The scattering length of the tail 1/r⁵ + 1/r¹⁰ outside a hard core in the s wave, bounded by its Born series

In the continuum in three dimensions, H = −∇² + g v(r) (ħ = 1, mass ½), with v(r) = 1/r⁵ + 1/r¹⁰ outside a hard core at r = 1, where the wavefunction vanishes. At zero energy and ℓ = 0 the radial function R approaches 1 − a/r. How tightly do N Born terms confine a at g = −15.2 and g = 400, and what changes with v divided by r²?

Bounds are rounded outwards (lower ones down, upper ones up), as is the limit on the eigenvalues x, but coefficients in formulas go to the nearest. Percentages, except shares of μ, come from the printed numbers.

Expand r R = Σ(−g)ⁿfₙ from the free solution f₀ = r − 1. Later orders are bounded and solve −fₙ₊₁″ = v fₙ with fₙ₊₁(1) = 0. Then a = 1 + m₀g − m₁g² + m₂g³ − …, with mₙ = fₙ₊₁(∞).

v f₀ = 1/r⁴ − 1/r⁵ + 1/r⁹ − 1/r¹⁰
f₁ = 11/126 − 1/(6r²) + 1/(12r³) − 1/(56r⁷) + 1/(72r⁸)
m₀ = 11/126 ≈ 0.08730159
v f₁ = 11/(126r⁵) − 1/(6r⁷) + 1/(12r⁸) + 11/(126r¹⁰) − 31/(168r¹²) + 7/(72r¹³) − 1/(56r¹⁷) + 1/(72r¹⁸)
f₂ = 67043/16964640 − 11/(1512r³) + 1/(180r⁵) − 1/(504r⁶) − 11/(9072r⁸) + 31/(18480r¹⁰) − 7/(9504r¹¹) + 1/(13440r¹⁵) − 1/(19584r¹⁶)
m₁ = 67043/16964640 ≈ 0.003951926
m₂ ≈ 0.0002272401, m₃ ≈ 0.00001355246, m₄ ≈ 8.144330×10⁻⁷, m₅ ≈ 4.902863×10⁻⁸, m₆ ≈ 2.952732×10⁻⁹

These are moments of a positive measure μ on the eigenvalues x of the Birman–Schwinger kernel K = √v (−∇²)⁻¹ √v, and a − 1 = ∫ g dμ/(1 + gx). Here Tr K = 7/72 ≈ 0.097222 and Tr K² = 6631/1696464 ≈ 0.0039087, which exceeds each x², so 0 < x < 1/15.9. For g > −15.9, Jensen's inequality for dμ shows that 1 + (11g/126)/(1 + 67043g/1481040) is below a for repulsion and above it for attraction. For x dμ it gives a ≤ 1 + 11g/126 − 0.00395193g²/(1 + 0.0575011g). For (1 − 15.9x)dμ, whose mean is (m₁ − 15.9m₂)/(m₀ − 15.9m₁) ≈ 0.0138482, it gives a ≥ 1 + 0.0313741g/(1 + 0.0138482g) + 0.0559275g/(1 + 10g/159). With m₀m₂ − m₁² ≈ 4.2207×10⁻⁶, m₀m₃ − m₁m₂ ≈ 2.8512×10⁻⁷ and m₁m₃ − m₂² ≈ 1.9203×10⁻⁹, the two-point Gauss rule sharpens the first formula to 1 + (11g/126 + 0.00194545g²)/(1 + 0.0675517g + 0.000454966g²). Decimals are shown rounded, while these formulas, the Born sums and the bounds use unrounded ones. The tables use such rules for N moments, fixing nodes at the ends of the range as needed (Radau, Lobatto), and gaps are relative to a − 1 as found by direct integration.

At g = −15.2 the sector has no bound state, since 15.2 < 15.9:
N | Born sum | lower | upper | gap
1 | −0.3270 | −29.2 | −0.3 | 250%
2 | −1.240 | −21.1 | −3.2 | 155%
3 | −2.038 | −19.0 | −7.5 | 99%
4 | −2.761 | −17.5 | −10.20 | 63%
5 | −3.422 | −14.1 | −10.551 | 31%
6 | −4.027 | −11.09 | −10.5787 | 4.4%
7 | −4.580 | −10.605 | −10.579889 | 0.22%
Direct integration (uncertified) gives −10.579935, so the four-term sum misses by 68% and the Gauss rule by 3.3%.

At g = 400 the series diverges, its radius being below m₀/m₁ ≈ 22.09:
N | Born sum | lower | upper | gap
1 | 35.92 | 2.33 | 36.0 | 770%
2 | −596.4 | 2.82 | 11.75 | 204%
3 | 13950 | 3.77 | 9.58 | 133%
4 | −333000 | 4.43 | 8.25 | 87%
5 | 8007000 | 4.53 | 6.05 | 35%
6 | −1.928×10⁸ | 5.18 | 5.98 | 18%
7 | 4.645×10⁹ | 5.19 | 5.456 | 6.1%
Direct integration (uncertified) gives 5.372, so the upper bound has 75% of the slack at N = 4.

With v divided by r²:
v f₀ = 1/r⁶ − 1/r⁷ + 1/r¹¹ − 1/r¹²
f₁ = 37/1980 − 1/(20r⁴) + 1/(30r⁵) − 1/(90r⁹) + 1/(110r¹⁰)
m₀ = 37/1980 ≈ 0.01868687
v f₁ = 37/(1980r⁷) − 1/(20r¹¹) + 103/(1980r¹²) − 11/(180r¹⁶) + 7/(165r¹⁷) − 1/(90r²¹) + 1/(110r²²)
f₂ = 3463/8276400 − 37/(59400r⁵) + 1/(1800r⁹) − 103/(217800r¹⁰) + 11/(37800r¹⁴) − 7/(39600r¹⁵) + 1/(34200r¹⁹) − 1/(46200r²⁰)
m₁ = 3463/8276400 ≈ 0.0004184186
m₂ ≈ 0.00001108781, m₃ ≈ 3.014413×10⁻⁷
Now Tr K = 7/165 ≈ 0.042424 and Tr K² = 27/33880 ≈ 0.00079693, so 0 < x < 1/35. For g > −35, 1 + 0.00548281g/(1 + 0.00750707g) + 0.0132041g/(1 + g/35) ≤ a ≤ 1 + 37g/1980 − (3463g²/8276400)/(1 + 0.0264993g). At g = −15.2 that is 0.5511 ≤ a ≤ 0.5541, around the integrated 0.552820, a gap of 0.67% instead of 99%. The Gauss rule 1 + (37g/1980 + 0.000159626g²)/(1 + 0.0309332g + 0.0000992788g²) gives a ≤ 0.552856. Numerically, the largest x is 1/36.55 instead of 1/16.60, and its share of μ 79% instead of 71%.